Grand potential of free fermions on the cubic net of linked octahedra with two types of bond at T = 1

The infinite cubic net of linked octahedra has sites A to F in each cell (r₁,r₂,r₃). With a bare letter meaning cell 0, the bonds of type 1 are the translates of A–B, A–C, A–D, A–E, B–C, B–D, B–F, C–E, C–F, D–E, D–F and E–F; those of type 2 are the translates of A–F(0,0,−1), B–E(0,−1,0) and C–D(−1,0,0). Spinless fermions hop with the one-particle matrix h, whose elements are −2 on type 1 and −1 on type 2, with site energies 2 on A and 0 on B, C, D, E, F measured from the chemical potential. With Boltzmann's constant 1, bound W = 1/6 − T ln 2 − Ω, where Ω is the grand potential per site.

Bounds are rounded outwards (lower ones down, upper ones up), and the gaps between them come from the printed numbers.

Over h's eigenvalues ε, Ω = ⟨ε⟩/2 − T⟨ln 2cosh(ε/2T)⟩. So W is the mean of g(x) = ln cosh((1/2)√x) over the spectrum of x = h². As a sum of T ln(1 + x/ν²) over Matsubara frequencies ν, g has derivatives of alternating sign. The absolute entries of h map the site weights (5, 4, 4, 4, 4, 4) to (46, 38, 38, 38, 38, 37), at most 19/2 times as much, so x ≤ 361/4.

Summing the squares in a row of hᵏ gives the diagonal of h²ᵏ.
At A, h²: 5×2² + 1² = 21; h⁴: 21² + 16² + 4×4² + 9×2² = 797; h⁶: 4×92² + 37² + 32² + 2×16² + 12² + 24×4² + 4×2² = 37305.
At B, C, D and E, h²: 4×2² + 1² = 17; h⁴: 17² + 16² + 3×8² + 4² + 8×2² = 785; h⁶: 100² + 3×92² + 2×56² + 33² + 2×16² + 5×8² + 19×4² + 4×2² = 43905.
At F, h²: 4×2² + 1² = 17; h⁴: 17² + 16² + 4×8² + 9×2² = 837; h⁶: 4×100² + 62² + 37² + 32² + 2×16² + 4×8² + 20×4² + 4×2² = 47341.

For k = 0, 1, …, the moments mₖ = ⟨xᵏ⟩ begin 1, 53/3, 2387/3, 130133/3, 7742147/3, 160154951, 30496573523/3. The means of (361/4 − x)xᵏ begin 871/12, 3195/4, 113725/4, 5336475/4, 873055655/12, 51461517841/12.

A Gauss, Radau or Lobatto rule replaces the spectrum by a few weighted nodes with the same moments up to order K, fixing none, one or both ends of x's range as nodes. The others are the roots of a polynomial that is orthogonal under the weight which vanishes at those ends. The rule integrates a Hermite interpolant of g, whose remainder has one sign, so rules with a node at 0 give lower bounds and the others upper bounds.
K = 1: Lobatto gives (871/1083) g(0) + (212/1083) g(361/4), so W ≥ 0.794.
   Gauss gives g(53/3), so W ≤ 1.424.
K = 2: Radau gives 0.6077 g(0) + 0.3923 g(2387/53), so W ≥ 1.044.
   Radau gives 0.91593 g(9585/871) + 0.08407 g(361/4) ≈ 0.9170 + 0.3411, so W ≤ 1.259.
K = 3: Lobatto gives 0.5556 g(0) + 0.4106 g(35.59) + 0.03382 g(361/4) ≈ 0 + 0.941 + 0.137, so W ≥ 1.078.
   Gauss, from the roots of 272x² − 16493x + 74955, gives 0.7493 g(4.949) + 0.2507 g(55.69) ≈ 0.391 + 0.762, so W ≤ 1.153.
K = 4: Radau, from the roots of 4997x² − 415443x + 6441280, gives 0.4778 g(0) + 0.3575 g(20.62) + 0.1647 g(62.52) ≈ 0 + 0.5677 + 0.5370, so W ≥ 1.104.
   Radau, from the roots of 171076x² − 8895039x + 30874965, gives 0.7021 g(3.740) + 0.28206 g(48.255) + 0.01585 g(361/4) ≈ 0.2871 + 0.7844 + 0.0643, so W ≤ 1.136.
K = 5: Lobatto, from the roots of x² − 78.4407x + 1121.81, gives 0.4662 g(0) + 0.3500 g(18.81) + 0.17986 g(59.627) + 0.003970 g(361/4) ≈ 0 + 0.5209 + 0.5698 + 0.0161, so W ≥ 1.1068.
   Gauss, from the roots of 1731225x³ − 159366607x² + 3167528383x − 4253472105, gives 0.56926 g(1.4464) + 0.2864 g(26.49) + 0.14437 g(64.115) ≈ 0.0973 + 0.5402 + 0.4780, so W ≤ 1.1155.

Gaps are relative to the last row's midpoint, W ≈ 1.11, and some odd K are skipped.
K | W ≥ | W ≤ | gap/W
6 | 1.1093 | 1.1133 | 0.36%
7 | 1.1101 | 1.1119 | 0.16%
8 | 1.11094 | 1.11167 | 0.066%
10 | 1.11124 | 1.11138 | 0.013%
12 | 1.111310 | 1.111336 | 0.0023%
14 | 1.1113176 | 1.1113229 | 0.00048%
These rules and 14 exact moments took 1 s. The high-temperature series begins with about 2.2083 − 4.1441 + 15.062 − 68.006 ≈ −54.88, with growing terms. At K = 8, knowing only x ≤ 361/2 gives W ≤ 1.11179, and having no ceiling W ≤ 1.11190, which multiply the gap by 1.2 and 1.3.

Now reverse the hopping's sign on the D–E bonds.
At A, h²: 5×2² + 1² = 21; h⁴: 21² + 16² + 4×4² + 9×2² = 797; h⁶: 2×92² + 2×76² + 44² + 37² + 2×16² + 24×4² + 4×2² = 32697.
At B and C, h²: 4×2² + 1² = 17; h⁴: 17² + 4×8² + 4² + 8×2² = 593; h⁶: 84² + 2×76² + 56² + 44² + 33² + 24² + 6×8² + 19×4² + 4×2² = 26049.
At D and E, h²: 4×2² + 1² = 17; h⁴: 17² + 3×8² + 4² + 8×2² = 529; h⁶: 92² + 84² + 44² + 33² + 28² + 24² + 8×8² + 19×4² + 4×2² = 20737.
At F, h²: 4×2² + 1² = 17; h⁴: 17² + 16² + 2×8² + 9×2² = 709; h⁶: 4×84² + 37² + 30² + 2×16² + 2×8² + 20×4² + 4×2² = 31469.
The moments become 1, 53/3, 625, 78869/3, 1168193, 160146773/3, …, first differing at m₂. With the same K for both models, it takes K = 3 to prove that this lowers Ω, by W ≥ 1.163 against the old bound, W ≤ 1.153.